Adsorbed layer on the two-sublattice honeycomb lattice, with V₁, V₂, V₂′, W and ε_B

The infinite two-sublattice honeycomb lattice consists of the integer points (x, y) with x − y ≡ 1 (type A) or 2 (type B) mod 3, with metric R² = x² + xy + y². Each site has an occupation n = 0 or 1, and H = Σ V nᵢnⱼ + Σ W nᵢnⱼnₖ, counting each pair once, with couplings labelled by symmetry class. A particle also costs ε_B on type B. The particles model adatoms on the fcc (A) and hcp (B) hollows of a (111) face, ignoring any lower symmetry of the substrate. W acts on every image of the triangle (1,0), (0,1), (0,2) (3/2 per site).

class | R² | example | pairs per site
1 | 1 | (1,0) to (0,1), A–B | 3/2
2 | 3 | (1,0) to (0,2), A–A | 3/2
2′ | 3 | (2,0) to (0,1), B–B | 3/2

Bound the least energy per site E₀ at each coverage θ from 0 to 1/2, for (V₁, V₂, V₂′, W, ε_B) = (12, 8, 9, 6, 11).

With spatial averages θ = ⟨n⟩, P = ⟨nᵢnⱼ⟩ and T = ⟨nᵢnⱼnₖ⟩, the energy per site is E = (3/2)V₁P₁ + (3/2)V₂P₂ + (3/2)V₂′P₂′ + (3/2)WT + (1/2)ε_B θ_B. An inequality that holds in every state of a small cluster can be averaged over all the cluster's symmetry images. That makes it a linear constraint on these moments in any configuration, periodic or not. Below, a, b, c, … are the values on a cluster's sites, in order, and brackets give the classes of their pairs. Coexisting domains of two structures attain the chord between their points (θ, E). Kanamori's method proves a chord to be E₀ by writing E minus the chord as a sum of nonnegative terms. Overall θ = (θ_A + θ_B)/2.

For (12, 8, 9, 6, 11), E = (11/2)θ_B + 18P₁ + 12P₂ + (27/2)P₂′ + 9T. A search of periodic cells suggests these structures, with moments (θ_A, θ_B, P₁, P₂, P₂′, T):
I: the empty lattice; (0, 0, 0, 0, 0, 0); θ = 0, E = 0
II: particles only at (1,0), with periods (3,0), (0,3) (6-site √3×√3 cell); (1/3, 0, 0, 0, 0, 0); θ = 1/6, E = 0
III: particles only at (1,0), (1,2), with periods (2,2), (−2,4) (8-site 2×2 cell); (1/4, 1/4, 0, 0, 0, 0); θ = 1/4, E = 11/8
IV: particles only where 4x − y ≡ 1, 4, 7, 14, 16 mod 21 (14-site √7×√7 cell); (4/7, 1/7, 0, 2/7, 0, 0); θ = 5/14, E = 59/14
V: particles only where 4x − y ≡ 1, 4, 7, 14 mod 15 (10-site cell); (3/5, 1/5, 1/15, 4/15, 0, 0); θ = 2/5, E = 11/2
VI: particles only where x + y ≡ 0 mod 2 (4-site cell); (1/2, 1/2, 1/6, 1/6, 1/6, 0); θ = 1/2, E = 10

Chord I–II is exact, as E = (11/2)θ_B + 18P₁ + 12P₂ + (27/2)P₂′ + 9T ≥ 0.
On the centred triangle a (1,0), b (−1,1), c (0,1), d (0,2) [types AABA; ac, bc, cd in class 1; ab, ad, bd in 2], the integer N = a+b+c+d has ⟨N⟩ = 3θ_A + θ_B and ⟨N²⟩ = 3θ_A + θ_B + 6P₁ + 6P₂, so (N−1)(N−2) ≥ 0 gives L₁ = 1 − 3θ_A − θ_B + 3P₁ + 3P₂ ≥ 0.
Chord II–III is exact, as E − ((33/2)θ − 11/4) = (11/4)L₁ + (39/4)P₁ + (15/4)P₂ + (27/2)P₂′ + 9T ≥ 0.
On the centred triangle a (1,−1), b (1,0), c (2,0), d (0,1) [types BABB; ab, bc, bd in 1; ac, ad, cd in 2′], N = a+b+c+d has ⟨N⟩ = θ_A + 3θ_B and ⟨N²⟩ = θ_A + 3θ_B + 6P₁ + 6P₂′, so (N−1)(N−2) ≥ 0 gives L₂ = 1 − θ_A − 3θ_B + 3P₁ + 3P₂′ ≥ 0.
Chord III–IV is exact, as E − ((53/2)θ − 21/4) = 4L₁ + (5/4)L₂ + (9/4)P₁ + (39/4)P₂′ + 9T ≥ 0.
On (1,0), (0,1), (0,2) [types ABA; ab, bc in 1; ac in 2], (a+b+c−1)(a+b+c−2) ≥ 0 gives L₃ = 1 − 2θ_A − θ_B + 2P₁ + P₂ ≥ 0.
Chord IV–V is exact, as E − (30θ − 13/2) = (7/2)L₁ + (3/2)L₂ + (3/2)L₃ + 9P₂′ + 9T ≥ 0.
On (1,0), (−1,1), (0,2) [types AAA; all pairs in class 2], (a+b+c−1)(a+b+c−2) ≥ 0 gives L₄ = 1 − 3θ_A + 3P₂ ≥ 0.
On the centred triangle a (1,0), b (−1,1), c (0,1), d (0,2) [types AABA; ac, bc, cd in class 1; abc, acd, bcd in T], L₅ = ⟨abcd + c(1−a)(1−b)(1−d)⟩ = θ_B − 3P₁ + 3T ≥ 0.
Chord V–VI is exact, as E − (45θ − 25/2) = (9/2)L₂ + 6L₃ + 2L₄ + (5/2)L₅ + (3/2)T ≥ 0.

So at chemical potential μ the ground state has θ = 1/6 for 0 < μ < 33/2, θ = 1/4 for 33/2 < μ < 53/2, θ = 5/14 for 53/2 < μ < 30 and θ = 2/5 for 30 < μ < 45. A linear program at fixed θ also bounds E₀, starting from the range that the one-site moments leave each term alone (Fréchet's inequalities). The table gives its bound at the θ of II, III, IV, V and VI as larger clusters are admitted, and the worst gap there, relative to the 19/4 by which VI beats a random arrangement with the same θ, which has E = 59/4.

θ | 1/6 | 1/4 | 5/14 | 2/5 | 1/2 | gap
each term alone (Fréchet) | 0 | 0 | 33/28 | 33/20 | 11/4 | 153%
plus L on ≤ 3 sites | 0 | 11/12 | 33/14 | 73/20 | 31/4 | 47%
plus L on ≤ 4 sites | 0 | 11/8 | 59/14 | 11/2 | 10 | 0

The searches whose results were kept took 0.03 s, with candidate clusters and inequalities already listed.